Ground state of 25 particles with the logarithmic repulsion −ln r on a cone

25 identical classical particles lie on the cone z = 4ρ, ρ ≤ 1 (ρ is the distance from the z axis). Each of the 300 pairs adds v = −ln r, with r the straight-line distance. Enclose the lowest energy E₀ over all configurations.

Bounds are rounded outwards (lower ones down, upper ones up). Gaps come from the printed bounds, and shares of the gap are rounded so that they add up.

The tangent in r² at r = 3.07 gives v ≥ −0.62168 − 0.053051r² (rounded outwards). All points lie in a ball of squared radius 289/64, so Σ_pairs r² ≤ 180625/64, and E₀ ≥ −337. A regular 25-gon at ρ = 1 has the distances 0.251, 0.497, 0.736, 0.964, 1.176, 1.369, 1.541, 1.689, 1.81, 1.902, 1.965, 1.996. Unrounded, they give v = 1.38, 0.698, 0.306, 0.0372, −0.162, −0.314, −0.432, −0.524, −0.593, −0.643, −0.675, −0.691, so E₀ ≤ −40.

The best of 600 numerical descents (point group C1), with its particles grouped by place on the meridian, and with distances and energies from the unrounded positions:
particles | ρ | z | azimuths φ (°) | nearest r | Σv within
2 | 0 to 0.01 | 0 to 0.06 | 42 75 | 0.057 | 2.86
1 | 0.045 | 0.179 | 256 | 0.137 | 0
1 | 0.09 | 0.358 | 79 | 0.224 | 0
1 | 0.149 | 0.595 | 274 | 0.334 | 0
1 | 0.213 | 0.854 | 115 | 0.44 | 0
1 | 0.303 | 1.211 | 350 | 0.583 | 0
1 | 0.353 | 1.41 | 209 | 0.65 | 0
1 | 0.503 | 2.012 | 57 | 0.931 | 0
2 | 0.57 to 0.58 | 2.27 to 2.34 | 166 299 | 0.94 to 0.96 | −0.06
14 | 1 | 4 | 0 26 51 77 102 128 154 180 206 231 257 283 309 334 | 0.44 to 0.45 | −18.47
Pairs between rows add −172.17. The total, verified and rounded up, gives E₀ ≤ −187.8.

Let K(x, x′) = Σ_m K_m(s, s′) cos m(φ − φ′), s being the place on the meridian. If each K_m is a positive semidefinite form in a few functions of s, then Σ_ij K, with i = j included, is a sum of squares. Subtracting it and sharing the one-body terms among the pairs gives E₀ ≥ 300 min [v − 2K(x, x′) + W(x) + W(x′)] with W = −K(x, x)/24. With functions adapted to the trial configuration above, a semidefinite program picks K at sampled positions, and the minimum is then bounded rigorously on small cells that cover all positions. Its dual, the relaxed optimum, is a pair distribution that no configuration need have. The table gives its (uncertified) particle count and mean z in zones cut midway between the rows above, omitting zones with under 0.01 and merging neighbours whose means nearly coincide. Gaps are relative to 25a|v′(a)| = 25.0, with a = 0.445 the median nearest distance.
functions for m = 0, 1, … | relaxed optimum | lower bound | gap | seconds
6 3 1 | 5.58 at ≈0, 0.01 at 0.3, 1.11 at 0.55, 0.2 at 0.87, 1.72 at 1.26, 0.64 at 1.38, 0.66 at 2.05, 0.53 at 2.72, 14.55 at 3.92 | −215.1 | 109% | 6.5
8 5 3 1 1 | 4.41 at ≈0, 0.75 at 0.38, 0.23 at 0.61, 2.14 at 0.88, 0.11 at 1.14, 0.72 at 1.51, 1.69 at 2, 0.66 at 2.59, 14.29 at 3.94 | −200.5 | 51% | 7.1
12 8 6 4 3 1 1 | 3.11 at ≈0, 0.45 at 0.23, 0.6 at 0.43, 1.5 at 0.52, 0.39 at 0.87, 1.48 at 1.19, 0.59 at 1.52, 1.72 at 1.99, 1.16 at 2.57, 14 at 3.98 | −192.3 | 18% | 8.3
13 12 10 8 7 5 4 2 1 1 | 2.7 at ≈0, 0.35 at 0.19, 1.74 at 0.37, 0.26 at 0.53, 1.69 at 0.93, 0.39 at 1.22, 1.48 at 1.6, 0.41 at 1.95, 2.16 at 2.43, 13.82 at 3.99 | −190.5 | 11% | 23
13 12 12 11 10 8 6 5 3 2 1 1 1 | 2.7 at ≈0, 0.35 at 0.19, 1.74 at 0.37, 0.26 at 0.53, 1.69 at 0.93, 0.3 at 1.19, 1.56 at 1.58, 0.41 at 1.94, 2.21 at 2.43, 13.78 at 3.99 | −190.4 | 10% | 21

A harmonic costs nothing on a thin ring where its own sum vanishes. On the trial's largest row, the unrounded angles give Σ_ij cos m(φ − φ′) = 0.002, 0.0004, 6×10⁻⁵, 5×10⁻⁸, 2×10⁻⁸, 0, 0, 6×10⁻⁹, 3×10⁻⁷, 2×10⁻⁶, 0.001, 0.01 for m = 1 to 12. Of the best kernel's gap of 2.6 (with shares from unrounded values), 16% is the trial's Σ_ij K, led by m = 0 (16%). Passing from sampled positions to whole cells loses 24%, and the rest is pairs above the minimum.

The number n of particles with z < 3.125 is 11 in the trial and 11.22 in the best kernel's relaxed optimum. Once n is fixed, pairs with two, one or no particles there can have separate minima. For n = 11 a new kernel gives 55 × (−0.6378) + 154 × (−0.636) + 91 × (−0.6258) ≥ −190.0. One more kernel is made for n = 0 to 10 together and one for n = 12 to 25 together (41 s in all), and each n takes the best bound from any kernel, the earlier ones included:
n | E, at least
0 to 8 | −187.4
9 | −188.4
10 | −189.5
11 | −190.0
12 | −189.6
13 | −188.6
14 to 25 | −187.6
Bounds above −187.8 rule out all but n = 9 to 13 for a ground state. In all, −190.0 ≤ E₀ ≤ −187.8, a gap of 8.8% against the tangent's 597%.